Handy–Bessis bounds for a linear rotor in the potential −40 cos θ − 20 cos²θ − 20 cos³θ, with M = 1

A linear rigid rotor at an angle θ to a field has H = J² + V, with V = −40 cos θ − 20 cos²θ − 20 cos³θ, in units of its rotational constant. Its angular momentum about the field is M = 1, and J is not truncated. Bound the lowest level of this sector, E₀.

Bounds, including derived ones, are rounded outwards (lower ones down, upper ones up). Widths and widening factors come from the printed numbers.

Let z = cos θ, with a prime for d/dz. The lowest state has no node, so μₜ = ∫zᵗ Gψ dz, with G = (1 − z²)^(1/2), are the moments of a positive measure. For a test function Gh, (H − E)Gh = GR with
  R = (z² − 1)h″ + 4zh′ + (−20z³ − 20z² − 40z + 2 − E)h.
At E = E₀, ∫GRψ dz = 0. Taking h = zᵗ gives
  −20μₜ₊₃ − 20μₜ₊₂ − 40μₜ₊₁ + [(t + 1)(t + 2) − E]μₜ − t(t − 1)μₜ₋₂ = 0
With μ₀ = 1, in terms of E, μ₁ and μ₂,
  μ₃ = 0.1 − 0.05E − 2μ₁ − μ₂
  μ₄ = −0.1 + 0.05E + 2.3μ₁ − 0.05Eμ₁ − μ₂
  μ₅ = −0.2 + 0.05E + 1.7μ₁ + 0.05Eμ₁ + 3.6μ₂ − 0.05Eμ₂
  μ₆ = (200 − 82E + E² − 3440μ₁ + 60Eμ₁ − 1040μ₂ + 40Eμ₂)/400

Their Hankel matrix must be positive, also when weighted by 1 − z². For instance,
  μ₂μ₄ − μ₃² = (−4 + 4E − E² + 160μ₁ − 80Eμ₁ + 40μ₂ − 20Eμ₂ − 1600μ₁² − 680μ₁μ₂ − 20Eμ₁μ₂ − 800μ₂²)/400 ≥ 0
Where that fails, some h has R > 0, which the integral above forbids at E₀. At E = −53,
  h = z⁵ + 4z⁴ − 10z³ + 8z² − 2.78z + 0.452
  h′ = 5z⁴ + 16z³ − 30z² + 16z − 2.78
  h″ = 20z³ + 48z² − 60z + 16
  R = −20z⁸ − 100z⁷ + 80z⁶ − 25z⁵ + 627.6z⁴ − 1023.44z³ + 574.16z² − 122.1z + 8.86
R is positive for −1 < z < 1, with minimum 0.017 at z ≈ 0.753. As h > 0 too, the local energy E + R/h exceeds E, and E₀ > −53 (Barta).
At E = −49.5,
  h = z⁷ − 3z⁵ + 4z⁴ − 2.2z³ + 0.7z² − 0.162z + 0.032
  h′ = 7z⁶ − 15z⁴ + 16z³ − 6.6z² + 1.4z − 0.162
  h″ = 42z⁵ − 60z³ + 48z² − 13.2z + 1.4
  R = −20z¹⁰ − 20z⁹ + 20z⁸ + 101.5z⁷ + 84z⁶ − 446.5z⁵ + 395.24z⁴ − 118.3z³ + 0.89z² + 2.929z + 0.248
R is positive for −1 < z < 1, with minimum 0.0014 at z ≈ 0.790. Also h > 0, so E₀ > −49.5.
At E = −36,
  h = −z³ + z² − 0.4z + 0.09
  h′ = −3z² + 2z − 0.4
  h″ = −6z + 2
  R = 20z⁶ + 28z⁴ − 89.8z³ + 62.2z² − 14.4z + 1.42
R is positive for −1 < z < 1, with minimum 0.088 at z ≈ 0.712. Here h changes sign at z ≈ 0.577. Kept only where h < 0, so that hR < 0, the test function is a trial state of energy below E, so E₀ < −36.
At E = −48.5,
  h = −z⁷ + 2z⁶ − 1.7z⁵ + 0.7z⁴ − 0.27z³ + 0.13z² − 0.0507z + 0.0088
  h′ = −7z⁶ + 12z⁵ − 8.5z⁴ + 2.8z³ − 0.81z² + 0.26z − 0.0507
  h″ = −42z⁵ + 60z⁴ − 34z³ + 8.4z² − 1.62z + 0.26
  R = 20z¹⁰ − 20z⁹ + 34z⁸ − 180.5z⁷ + 268.4z⁶ − 137.05z⁵ + 4.164z⁴ + 11.143z³ + 1.317z² − 1.49515z + 0.1844
R is positive for −1 < z < 1, with minimum 8.3×10⁻⁴ at z ≈ 0.692. Here h changes sign at z ≈ 0.351, so E₀ < −48.5.
The table has the best bounds found as more moments are used, each with an exactly checked h. Diagonalization guides the search for E. The interval's width is relative to the first excitation energy in this sector, E₁ − E₀ ≈ 26.3.

moments up to | matrix size | E₀ | width | seconds
z⁴ | 3 | [−77, 3] | 3.0 | 0.04
z⁶ | 4 | [−60, −39] | 0.80 | 0.03
z⁸ | 5 | [−51.8, −47.3] | 0.17 | 0.03
z¹⁰ | 6 | [−49.27, −48.58] | 0.026 | 0.04
z¹² | 7 | [−48.857, −48.780] | 0.0029 | 0.05
z¹⁴ | 8 | [−48.8110, −48.8041] | 2.6×10⁻⁴ | 0.06
z¹⁶ | 9 | [−48.80697, −48.80646] | 1.9×10⁻⁵ | 0.07
z²⁰ | 11 | [−48.8066612, −48.8066595] | 6.5×10⁻⁸ | 0.1

With moments up to z¹⁰: leaving out the matrix weighted by 1 − z² widens the interval to [−117, −48.58], by a factor of 99.

E₀ is concave in the coefficient of z² in V, with slope ⟨z²⟩. The same method gives E₀ ≥ −51.855267 at −24 and E₀ ≥ −45.785917 at −16. The chords to E₀ ≤ −48.8066595 at −20 put ⟨z²⟩ in [0.7551, 0.7622], and diagonalization gives 0.7588.

Let E* be the lowest level for M = 2. With test functions (1 − z²) h,
  R = (z² − 1)h″ + 6zh′ + (−20z³ − 20z² − 40z + 6 − E)h
  −20μₜ₊₃ − 20μₜ₊₂ − 40μₜ₊₁ + [(t + 2)(t + 3) − E]μₜ − t(t − 1)μₜ₋₂ = 0
  μ₃ = 0.3 − 0.05E − 2μ₁ − μ₂
  μ₄ = −0.3 + 0.05E + 2.6μ₁ − 0.05Eμ₁ − μ₂
  μ₅ = −0.4 + 0.05E + 1.4μ₁ + 0.05Eμ₁ + 4μ₂ − 0.05Eμ₂
At E = −34.4,
  h = z⁷ − 2z⁵ + 2.3z⁴ − 0.96z³ + 0.3z² − 0.084z + 0.025
  h′ = 7z⁶ − 10z⁴ + 9.2z³ − 2.88z² + 0.6z − 0.084
  h″ = 42z⁵ − 40z³ + 27.6z² − 5.76z + 0.6
  R = −20z¹⁰ − 20z⁹ + 118.4z⁷ + 53.2z⁶ − 301.6z⁵ + 209.8z⁴ − 32.644z³ − 8.42z² + 0.8624z + 0.41
R is positive for −1 < z < 1, with minimum 0.0030 at z ≈ 0.736. Also h > 0, so E* > −34.4.
At E = −33,
  h = −z⁷ + 1.4z⁶ − z⁵ + 0.3z⁴ − 0.17z³ + 0.053z² − 0.0263z + 0.0034
  h′ = −7z⁶ + 8.4z⁵ − 5z⁴ + 1.2z³ − 0.51z² + 0.106z − 0.0263
  h″ = −42z⁵ + 42z⁴ − 20z³ + 3.6z² − 1.02z + 0.106
  R = 20z¹⁰ − 8z⁹ + 32z⁸ − 165z⁷ + 184.4z⁶ − 56.66z⁵ − 13.234z⁴ + 7.628z³ + 0.193z² − 0.2995z + 0.0266
R is positive for −1 < z < 1, with minimum 6.0×10⁻⁴ at z ≈ 0.536. Here h changes sign at z ≈ 0.158, so E* < −33.
Moments up to z²⁰ put E* in [−33.3418140, −33.3418119], and E* − E₀ in [15.4648455, 15.4648493].